Effective mass along ∇x from the ground state's density, in a body-centred cubic lattice with space group I4̄3d

In the infinite continuum, H = −∇² + (∇²√ρ)/√ρ has ground state √ρ, where

ρ = 1 + 0.15 C₁ + 0.5 C₂
C₁ = sin 2x cos y sin z + cyclic
C₂ = cos 2x sin y cos z + cyclic

For small k along ∇x the lowest band is φ|k|². Bound φ = m/m*, which is also a mean-field condensate's superfluid fraction at this density. “+ cyclic” adds the two images, under x → y → z → x, of all the terms before it in its sum.

Bounds are rounded outwards (lower ones down, upper ones up). Percentages come from the printed numbers.

For periodic u, the state √ρ exp(iκ(x + u)) has energy κ²J, where J = ⟨ρ|∇(x + u)|²⟩ is a mean over the cell. The best u is exact to order κ², so φ = min J. Subdividing the cell proves 0.14 ≤ ρ ≤ 1.56, so φ ≥ 0.14. By Cauchy–Schwarz, any conserved current also gives a lower bound. A uniform one gives φ ≥ 1/⟨1/ρ⟩ ≥ 0.85, and straight streamlines (Leggett) the mean of each line's harmonic mean, φ ≥ 0.86. At fixed x, ρ averages to 1, so no u(x) improves on φ ≤ 1.

Any u has a residual r = ∇·ρ∇(x + u), and correcting it would lower J by exactly ⟨r (−∇·ρ∇)⁻¹ r⟩. Replacing ρ there by its extremes puts the minimum between J − R/0.14 and J − R/1.56, where R = ⟨r (−∇²)⁻¹ r⟩. These 27 waves are needed, with −∇²f = tf:

wave | t | mean square
f₁ = sin 2x sin y cos z | 6 | 1/8
f₂ = cos 2x cos y sin z | 6 | 1/8
f₃ = sin x cos 2y sin z − cos x cos y cos 2z | 6 | 1/4
f₄ = cos x sin 2y cos z − sin x sin y sin 2z | 6 | 1/4
f₅ = cos x cos y + sin x sin z | 2 | 1/2
f₆ = sin 2x cos 2y + sin 2x cos 2z | 8 | 1/2
f₇ = sin 2y sin 2z | 8 | 1/4
f₈ = cos 3x cos y − sin 3x sin z | 10 | 1/2
f₉ = cos x cos 3y − sin x sin 3z | 10 | 1/2
f₁₀ = sin 3x cos 2y sin z + cos 3x cos y cos 2z | 14 | 1/4
f₁₁ = cos 3x sin 2y cos z + sin 3x sin y sin 2z | 14 | 1/4
f₁₂ = cos 2x cos 3y sin z − cos 2x cos y sin 3z | 14 | 1/4
f₁₃ = cos x cos 3y cos 2z + sin x cos 2y sin 3z | 14 | 1/4
f₁₄ = sin x sin 3y sin 2z + cos x sin 2y cos 3z | 14 | 1/4
f₁₅ = sin 4x | 16 | 1/2
f₁₆ = cos 3x cos 3y + sin 3x sin 3z | 18 | 1/2
f₁₇ = sin 4x cos 2y − sin 4x cos 2z | 20 | 1/2
f₁₈ = sin 2x cos 4y − sin 2x cos 4z | 20 | 1/2
f₁₉ = sin 4y sin 2z − sin 2y sin 4z | 20 | 1/2
f₂₀ = cos 3x cos 3y cos 2z − sin 3x cos 2y sin 3z | 22 | 1/4
f₂₁ = sin 3x sin 3y sin 2z − cos 3x sin 2y cos 3z | 22 | 1/4
f₂₂ = sin 2x sin 3y cos 3z | 22 | 1/8
f₂₃ = cos 2x cos 3y sin 3z | 22 | 1/8
f₂₄ = cos 4x sin 2y sin 2z | 24 | 1/8
f₂₅ = sin 4x cos 2y cos 2z | 24 | 1/8
f₂₆ = cos 2x sin 4y sin 2z + cos 2x sin 2y sin 4z | 24 | 1/4
f₂₇ = sin 2x cos 4y cos 2z + sin 2x cos 2y cos 4z | 24 | 1/4

∇x·∇C₁ = 2 f₂ + f₄ and ∇x·∇C₂ = −2 f₁ − f₃. So u = 0 has r = −f₁ + 0.3 f₂ − 0.5 f₃ + 0.15 f₄ and R = 1²×(1/8)/6 + 0.3²×(1/8)/6 + 0.5²×(1/4)/6 + 0.15²×(1/4)/6 ≈ 0.03406, giving 0.756 ≤ φ ≤ 0.979, which gains nothing from below. Next vary u in f₁, f₂, f₃ and f₄.

−∇·(C₁∇f₁) = −(3/8) f₃ + (1/8) f₅ + (1/2) f₇ − (5/8) f₈ − (5/8) f₉ − (7/8) f₁₀ − (7/8) f₁₃ + (9/8) f₁₆ + (11/8) f₂₀ − (3/2) f₂₄
−∇·(C₂∇f₁) = (3/8) f₄ − (7/8) f₁₁ + (7/8) f₁₄ + f₁₅ − (5/4) f₁₇ + (11/8) f₂₁ − (3/2) f₂₅
−∇·(C₁∇f₂) = (3/8) f₄ + (7/8) f₁₁ − (7/8) f₁₄ + f₁₅ + (5/4) f₁₇ + (11/8) f₂₁ − (3/2) f₂₅
−∇·(C₂∇f₂) = (3/8) f₃ + (1/8) f₅ + (1/2) f₇ + (5/8) f₈ + (5/8) f₉ − (7/8) f₁₀ − (7/8) f₁₃ + (9/8) f₁₆ − (11/8) f₂₀ + (3/2) f₂₄
−∇·(C₁∇f₃) = −(3/4) f₁ + (3/8) f₃ + (1/8) f₅ − (5/8) f₈ + (5/8) f₉ + (7/8) f₁₀ − (7/8) f₁₃ − (9/8) f₁₆ + (5/4) f₁₉ + (11/8) f₂₀ − (11/4) f₂₂ − (3/2) f₂₆
−∇·(C₂∇f₃) = (3/4) f₂ − (3/8) f₄ − (1/2) f₆ − (7/8) f₁₁ + (7/4) f₁₂ − (7/8) f₁₄ + (5/4) f₁₈ + (11/8) f₂₁ − (11/4) f₂₃ − (3/2) f₂₇
−∇·(C₁∇f₄) = (3/4) f₂ − (3/8) f₄ + (1/2) f₆ + (7/8) f₁₁ − (7/4) f₁₂ + (7/8) f₁₄ − (5/4) f₁₈ + (11/8) f₂₁ − (11/4) f₂₃ − (3/2) f₂₇
−∇·(C₂∇f₄) = (3/4) f₁ − (3/8) f₃ + (1/8) f₅ + (5/8) f₈ − (5/8) f₉ + (7/8) f₁₀ − (7/8) f₁₃ − (9/8) f₁₆ + (5/4) f₁₉ − (11/8) f₂₀ + (11/4) f₂₂ + (3/2) f₂₆

With coefficients c₁, c₂, c₃ and c₄, J = 1 + 0.25 c₁ − 0.075 c₂ + 0.25 c₃ − 0.075 c₄ + 0.75 c₁² − 0.028125 c₁c₃ + 0.09375 c₁c₄ + 0.75 c₂² + 0.09375 c₂c₃ + 0.028125 c₂c₄ + 1.5140625 c₃² − 0.09375 c₃c₄ + 1.4859375 c₄². Near its minimum, u = −0.17 f₁ + 0.05 f₂ − 0.08 f₃ + 0.03 f₄ has J ≈ 0.9651 and
r = −0.00025 f₁ + 0.026625 f₂ − 0.0288125 f₃ − 0.01425 f₄ − 0.0003125 f₅ − 0.02225 f₆ + 0.00025 f₇ − 0.0484375 f₈ − 0.0146875 f₉ − 0.0030625 f₁₀ − 0.119875 f₁₁ + 0.077875 f₁₂ + 0.0021875 f₁₃ + 0.042 f₁₄ + 0.0775 f₁₅ + 0.0039375 f₁₆ − 0.115625 f₁₇ + 0.055625 f₁₈ − 0.00375 f₁₉ + 0.1065625 f₂₀ + 0.155375 f₂₁ − 0.07425 f₂₂ − 0.097625 f₂₃ − 0.07575 f₂₄ − 0.11625 f₂₅ − 0.0405 f₂₆ − 0.05325 f₂₇.
Then R ≈ 0.00185 (its largest parts being 18% from f₁₇, 15% from f₂₁ and 14% from f₁₁), so 0.951 ≤ φ ≤ 0.964. The best u has the symmetry of ∇x·∇ρ, and all such waves up to a cutoff give:

symmetrized waves in u | J ≤ | φ ≥ | φ ≤ | width/(1 − φ) | time
5 with t ≤ 6 | 0.966 | 0.951 | 0.964 | 35% | 3 ms
16 with t ≤ 14 | 0.9645 | 0.9541 | 0.9635 | 25% | 8 ms
40 with t ≤ 26 | 0.9628 | 0.9616 | 0.9627 | 2.9% | 4 ms
94 with t ≤ 50 | 0.96258 | 0.96236 | 0.96256 | 0.53% | 6 ms
213 with t ≤ 86 | 0.962527 | 0.962500 | 0.962525 | 0.067% | 9 ms
471 with t ≤ 146 | 0.9625209 | 0.9625186 | 0.9625207 | 0.0056% | 38 ms

So 1.0389386 ≤ m*/m ≤ 1.0389410. Second order in ρ − 1 gives 1 − 0.03406, which is provably too high, by about 9.1% of 1 − φ.

Changing the modulation gives:

ρ | second order | certified φ
1 + 0.075 C₁ + 0.25 C₂ | 0.9915 | [0.9912, 0.9913]
1 − 0.075 C₁ − 0.25 C₂ | 0.9915 | [0.9914, 0.9915]
1 + 0.5 C₂ | 0.9688 | [0.9670, 0.9671]
1 + 0.15 C₁ | 0.9972 | [0.9972, 0.9973]